Gap of an Ising-like XXZ ferromagnet on the square bilayer

Spins ½ sit on the square bilayer (each site has 4 in-plane bonds and 1 interlayer bond). H sums a term h over the bonds: P + (1/2)Q on in-plane bonds and P + Q on interlayer bonds, where P projects on |↑↑⟩ − |↓↓⟩ and Q on the singlet. Bound the least nonzero level Δ in the limit of large tori.

All bounds are rounded outwards (lower ones down, upper ones up). The percentage width comes from the printed bounds.

In Pauli matrices, h = 3/8 − (3/8)XX′ + (1/8)YY′ + (1/8)ZZ′ on in-plane bonds and h = 1/2 − (1/2)XX′ on interlayer bonds. The two uniform products of |↑⟩ ± |↓⟩ have zero energy, and overlap by 0 per site.

Upper bounds. Call one ground state's spin 0 and the orthogonal spin 1. Then h on in-plane bonds gives 01 the energy 3/4, with amplitude 1/4 for 01 ↔ 10; h on interlayer bonds gives 01 the energy 1, with amplitude 0 for 01 ↔ 10. Waves of a few flips become orthogonal to both ground states on large tori. One flip spread evenly over all sites costs 4 × 1 + 1 × 1 = 5. The best one-flip Bloch wave found gives Δ ≤ 3.00001.

Lower bounds come from H² ≥ γH. In H², products of disjoint bonds are ≥ 0, and adjacent ones obey {h,h′} ≥ −c(h + h′), with c set by the worse parity sector of three spins:
in-plane then in-plane, on ↑↑↑, ↓↓↑, ↓↑↓, ↑↓↓: h + h′ = [[4,−2,0,−2], [−2,3,−1,0], [0,−1,2,−1], [−2,0,−1,3]]/4, {h,h′} = [[8,−6,4,−6], [−6,4,−3,5], [4,−3,2,−3], [−6,5,−3,4]]/16, c = 1/12
in-plane then interlayer, on ↑↑↑, ↓↓↑, ↓↑↓, ↑↓↓: h + h′ = [[4,−2,0,−2], [−2,4,−2,0], [0,−2,3,−1], [−2,0,−1,3]]/4, {h,h′} = [[4,−4,3,−3], [−4,4,−3,3], [3,−3,2,−2], [−3,3,−2,2]]/8, c = (−4 + √21)/10 ≤ 0.059
Also (1/2)h ≤ h² ≤ h on in-plane bonds and h² = h on interlayer bonds. So the weakest bonds, the in-plane ones, are left with γ = 1/2 − 6 × 1/12 − 2 × 0.059 ≈ −0.12, which proves nothing.

Knabe's argument squares the star of bonds at each site, which counts each adjacent pair once and each h² twice. The star of 5 has gap (19 − √185)/8 ≥ 0.674. Then each bond is left with γ = 0.674 + 0.674 − 1, and Δ ≥ 0.348.
The squares of bonds have gap 1 or (5 − √5)/2 ≥ 1.381. Square each instead, correct the count of h², and pay c for the adjacent pairs left over. Then the weakest bonds, the in-plane ones, are left with γ = 2 × 1 + 1 × 1.381 − 2 − 2 × 1/12, and Δ ≥ 1.21.

A semidefinite program instead splits H² − γH, sharing out its nearby products and each P and Q among clusters so that every cluster's operator is ≥ 0:
clusters added | shapes so far | unknown weights | Δ ≥ | seconds
three connected sites | 3 | 8 | 0.308 | 0.02
a site with its neighbours and all their mutual bonds | 4 | 15 | 0.651 | 0.04
loops of 4 sites | 6 | 26 | 2.55 | 0.07
all connected sets of 4 | 16 | 95 | 2.72 | 0.2
all connected sets of 5 | 51 | 533 | 2.88 | 1
two loops with a common bond, up to 7 sites | 55 | 598 | 2.99995 | 1
Without the products of disjoint bonds, the last row would give 0.660.

So 2.99995 ≤ Δ ≤ 3.00001, a width of 0.0020% of the upper bound.